Moment hierarchy for the spin-1/2 XXZ model in a field on a bond-depleted simple cubic lattice, J = (1, 1, 1, 1), Δ = 0.5, h = 3

Spins 1/2 with Pauli matrices X, Y, Z sit on an infinite simple cubic lattice with 1/3 of its bonds removed. Its 3D cell has six sites (A, B1, B2, C1, C2, D), and B1(−1,0,0) is B1 shifted by (−1,0,0) cells. Each cell's twelve bonds form four symmetry classes:
class 1, J₁ = 1: A–B1, A–B1(−1,0,0), A–B2, A–B2(−1,0,0) (making one-dimensional strands)
class 2, J₂ = 1: C1–C2, C1–C2(−1,0,0) (making chains)
class 3, J₃ = 1: B1–C1, B1–C1(0,1,0), B2–C2(0,0,−1), B2–C2(0,1,−1) (making chains)
class 4, J₄ = 1: A–D, A–D(0,−1,0) (making chains)
H = Σ J (XᵢXⱼ + YᵢYⱼ + Δ ZᵢZⱼ) − h Σ Zᵢ counts each bond once, with Δ = 0.5 and h = 3. Bound the ground-state energy per site, e.

Bounds and proved ranges are rounded outwards (lower ends down, upper ends up), and the levels in the term-by-term sum down; a tiny safety margin can shift even round values. Gaps and percentages come from the printed numbers.

Let t₁, t₂, t₃, t₄ be the means of ⟨XX + YY⟩ over each class, z₁, z₂, z₃, z₄ those of ⟨ZZ⟩ over each class and m(A), m(B), m(C), m(D) those of ⟨Z⟩ over each letter's sites. Then e = (2/3)t₁ + (1/3)t₂ + (2/3)t₃ + (1/3)t₄ + (1/3)z₁ + (1/6)z₂ + (1/3)z₃ + (1/6)z₄ − 0.5 m(A) − m(B) − m(C) − 0.5 m(D). Averaged over spin rotations about z, a bond has ⟨XX⟩ = ⟨YY⟩ = t/2. Let each bond take the field 0.5 |J| from an A site, 0.75 |J| from a B site, 0.75 |J| from a C site and 1.5 |J| from a D site. One bond splits into blocks with ZZ = −1 and 1, with levels −0.5 ± √4.0625, −0.75, 1.75 in class 1; −2.5, 1.5, −1, 2 in classes 2 and 3; −0.5 ± √5, −1.5, 2.5 in class 4. Term by term, e ≥ −(2/3) × 2.5156 − 2.5 − (1/3) × 2.7361 = −5.0891.

Any state bounds e from above. These repeat a unit along the given cell vectors, perhaps with commuting or disjoint gates on top, so that interval arithmetic can evaluate them on the infinite lattice.
optimized unit | repeated by | e ≤
twelve unentangled spins | (1,0,0) (1,0,−2) (0,1,0) | −2.8284
twelve spins with 24 commuting gates exp(−iθSᶻSᶻ), one a bond, in local axes | (1,0,0) (1,0,−2) (0,1,0) | −3.0190
one 14-site and one 10-site cluster | (1,1,0) (1,0,−2) (1,−1,0) | −2.9450
one 14-site and one 10-site cluster joined by four 4-site, two 3-site and one 2-site gate | (1,1,0) (1,0,−2) (1,−1,0) | −3.0200

The matrix ⟨P†Q⟩ over any list of operators is positive semidefinite in every state. A ground state averaged over symmetries keeps its energy, so entries can be equated under translations and 8 point operations, and many vanish or coincide by spin symmetries and time reversal. Optimizing over the remaining entries, or moments, is a semidefinite program, whose dual certificate is verified in interval arithmetic. Lists are centred on A, B1, C1 and D, with 1 included, and reach is the sum of an operator's sites' distances from the centre, in bonds. For example, with A, B1, D, B2 as sites 0 to 3, the matrix's real part includes
P \ Q | X₀ | X₁ | X₂ | iZ₀Y₂ | iZ₀Y₃
X₀ | 1 | (1/2)t₁ | (1/2)t₄ | (1/2)t₄ | (1/2)t₁
X₁ | (1/2)t₁ | 1 | ⟨X₁X₂⟩ | 0 | 0
X₂ | (1/2)t₄ | ⟨X₁X₂⟩ | 1 | −z₄ | 0
iZ₀Y₂ | (1/2)t₄ | 0 | −z₄ | 1 | ⟨X₁X₂⟩
iZ₀Y₃ | (1/2)t₁ | 0 | 0 | ⟨X₁X₂⟩ | 1

rung | operators added (how many at each centre) | moments | e ≥ | relative gap to −3.0200 | seconds
1 | X, Y, Z to reach 1 (21+15+15+9); H's own bond strings to reach 1 (18+12+12+6) | 63 | −3.4456 | 14% | <0.1
2 | other Pauli strings on bonds to reach 1 (36+24+24+12) | 75 | −3.3568 | 11% | <0.1
3 | products of spins two steps apart to reach 2 (243+189+162+99) | 1281 | −3.1615 | 4.7% | 2
4 | X, Y, Z to reach 2 (57+60+51+39); other Pauli strings on bonds to reach 3 (120+120+96+72); three-spin products to reach 2 (405+162+162+27) | 3601 | −3.1330 | 3.7% | 34
Three-spin products live on connected triples.

Starting from rung 3's −3.1615, each group of operators is either dropped or extended by one shell, and the extensions' gains were used to choose rung 4:
operators | e ≥ if dropped | next reach (how many) | moments | e ≥ if extended
X, Y, Z | −3.1824 | 2 (57+60+51+39) | 1430 | −3.1560
H's own bond strings | −3.1737 | 3 (60+60+48+36) | 2233 | −3.1468
other Pauli strings on bonds | −3.1879 | 3 (120+120+96+72) | 2394 | −3.1435
products of spins two steps apart | −3.3568 | not run | – | –
three-spin products | absent | 2 (405+162+162+27) | 1549 | −3.1394
Dropping products of spins two steps apart costs most, 0.1953 or 138% of that rung's gap. Of the extensions that were run, that of three-spin products gains most, 0.0221 or 16% of that rung's gap.

Rung 4 raises the −5.0891 found by hand to −3.1330, with a separate certificate that isn't printed. So −3.1330 ≤ e ≤ −3.0200, which is 0.1916 to 0.3046 below the unentangled state's −2.8284. Diagonalizing 12 sites with periods (1,1,0) (1,0,−1) (1,−1,0) gives an uncertified −2.9069, which the upper bound rules out for the infinite lattice. Minimizing and maximizing a mean under rung 3 and e ≤ −3.0200 bounds it too.
symmetry-averaged mean | rung 4, uncertified | best trial state | proved range
t₁ | −0.965 | −0.907 | −1.154 to −0.610
t₂ | −0.965 | −0.900 | −1.304 to −0.351
t₃ | −0.873 | −0.812 | not run
t₄ | −0.721 | −0.692 | not run
z₁ | −0.138 | −0.074 | not run
z₂ | −0.046 | 0.020 | not run
z₃ | 0.032 | 0.097 | not run
z₄ | −0.040 | −0.007 | not run
m(A) | 0.086 | 0.112 | not run
m(B) | 0.473 | 0.491 | not run
m(C) | 0.383 | 0.410 | not run
m(D) | 0.792 | 0.791 | ≥ 0.214
XX on A–C1 (2 steps) | 0.408 | not run | 0.100 to 0.519
XX on A–A(1,0,0) (2 steps) | 0.435 | not run | −0.080 to 0.659
XX on A–C1(0,0,−1) (3 steps) | −0.417 | not run | −0.696 to 0.248
XX on A–D(1,0,0) (3 steps) | −0.276 | not run | not run
XX on A–B1(0,0,−1) (4 steps) | 0.473 | not run | not run

At other values of h, rung 3 and a state with commuting gates, its repeating unit and angles chosen afresh for each row, give these bounds, beside some of the rung's uncertified means:
h | e ≥ | e ≤ | relative gap | m(A) | m(B) | m(C) | m(D) | XX on A–C1
0 | −2.4553 | −2.3118 | 6.2% | 0.00 | 0.00 | 0.00 | 0.00 | 0.41
1 | −2.5554 | −2.3975 | 6.6% | −0.05 | 0.22 | 0.10 | 0.51 | 0.41
2 | −2.8000 | −2.6391 | 6.1% | −0.01 | 0.35 | 0.22 | 0.69 | 0.41
4 | −3.6437 | −3.5364 | 3.0% | 0.22 | 0.57 | 0.54 | 0.86 | 0.38
5 | −4.2690 | −4.2001 | 1.6% | 0.43 | 0.70 | 0.74 | 0.91 | 0.30
7 | −6.0001 | −5.9999 | 0.0033% | 1.00 | 1.00 | 1.00 | 1.00 | 0.00